An electron in a layer with an electric field and a Neumann wall: local-energy bounds

In effective atomic units, H = −½ d²/dz² + ½z acts in the 1D continuum region 0 < z < 2, with ψ = 0 at z = 0 and ∂ψ/∂z = 0 at z = 2. The electric force is 0.5, towards the left wall. Bound E, the lowest level, from both sides.

Bounds, including intermediate ones, are rounded outwards (lower ones down, upper ones up). Gaps and shortfalls come from the printed numbers.

Since ½z ≥ 0, and the lowest level without it is at least 0.3084, E ≥ 0.3084.

Put z = 2x and write ψ = f(x). On 0 < x < 1,
  Hf = [−f″ + 8x f]/8.
The boundary conditions are f(0) = 0 and f′(1) = 0. If f > 0 inside, E lies between the extremes of the local energy e = Hf/f (Barta). For e to stay finite, f needs f″(0) = 0.

For f = a₀ + a₁x + a₂x² + a₃x³ that means a₀ = 0, a₂ = 0 and a₁ + 2a₂ + 3a₃ = 0, so f = 3x − x³ = x(3 − x²). Then e = (3 + 12x − 4x³)/(12 − 4x²), which is least at x = 0 and greatest at x = 1, so 0.25 ≤ E ≤ 1.375.

Degree 4 allows:
  f = x(2 − 2x² + x³) = 2x − 2x³ + x⁴,
  f′ = 2 − 6x² + 4x³,
  f″ = −12x + 12x²,
  8·Hf = 12x + 4x² − 16x⁴ + 8x⁵,
  e = (3 + x − 4x³ + 2x⁴)/(4 − 4x² + 2x³).
Expand both polynomials in x^j(1 − x)^(4 − j):
j | numerator | denominator | ratio
0 | 3 | 4 | 0.750
1 | 13 | 16 | 0.813
2 | 21 | 20 | 1.050
3 | 11 | 10 | 1.100
4 | 2 | 2 | 1.000
The denominators are positive, so f has no other zero and e is a weighted mean of the ratios. Rows 0 and 3 prove 0.750 ≤ E ≤ 1.100.

Degree 8 does better:
  f = x(90 − 119x² + 59x³ + 52x⁴ − 61x⁵ + 23x⁶ − 3x⁷) = 90x − 119x³ + 59x⁴ + 52x⁵ − 61x⁶ + 23x⁷ − 3x⁸,
  f′ = 90 − 357x² + 236x³ + 260x⁴ − 366x⁵ + 161x⁶ − 24x⁷,
  f″ = −714x + 708x² + 1040x³ − 1830x⁴ + 966x⁵ − 168x⁶,
  8·Hf = 714x + 12x² − 1040x³ + 878x⁴ − 494x⁵ + 584x⁶ − 488x⁷ + 184x⁸ − 24x⁹,
  e = (357 + 6x − 520x² + 439x³ − 247x⁴ + 292x⁵ − 244x⁶ + 92x⁷ − 12x⁸)/(360 − 476x² + 236x³ + 208x⁴ − 244x⁵ + 92x⁶ − 12x⁷).
Expand both polynomials in x^j(1 − x)^(8 − j):
j | numerator | denominator | ratio
0 | 357 | 360 | 0.99167
1 | 2862 | 2880 | 0.99375
2 | 9518 | 9604 | 0.99105
3 | 17437 | 17540 | 0.99413
4 | 19348 | 19448 | 0.99486
5 | 13496 | 13588 | 0.99323
6 | 5862 | 5908 | 0.99221
7 | 1465 | 1476 | 0.99255
8 | 163 | 164 | 0.99390
Rows 2 and 4, rounded outwards, prove 0.99104 ≤ E ≤ 0.99486. Subdivision sharpens that to 0.99166 ≤ E ≤ 0.99391, with e least at x = 0.

The next level is Δ ≈ 2.31 higher. Polynomials fitted to flatten e about a numerical solution's energy, checked exactly, give:
degree | lower | upper | gap/Δ | seconds
5 | 0.968 | 1.021 | 0.023 | 0.008
7 | 0.9925 | 0.9939 | 6.1e-4 | 0.01
9 | 0.993187 | 0.993243 | 2.4e-5 | 0.02
11 | 0.99321429 | 0.99321485 | 2.4e-7 | 0.03

At E ≈ 0.9932 the eigenfunction's series begins x − 1.32x³ + 0.667x⁴ + 0.526x⁵, and f/90 begins x − 1.32x³ + 0.656x⁴ + 0.578x⁵. The printed f of degree 8 has ⟨z⟩ ≈ 1.332, against 1.332 for the eigenfunction (both uncertified). Its bounds are 9.7e-4 Δ apart, while its mean energy is only 2.1e-9 Δ above E (from unrounded values). The comparison bound falls short of the best upper bound by 0.30 Δ (potential's minimum).

The lowest level of H + gz is concave in g, with slope ⟨z⟩. Local-energy bounds put it above 1.006523 at g = 0.01, above 0.979889 at g = −0.01 and below 0.993215 at g = 0. The two chords give 1.3308 ≤ ⟨z⟩ ≤ 1.3326.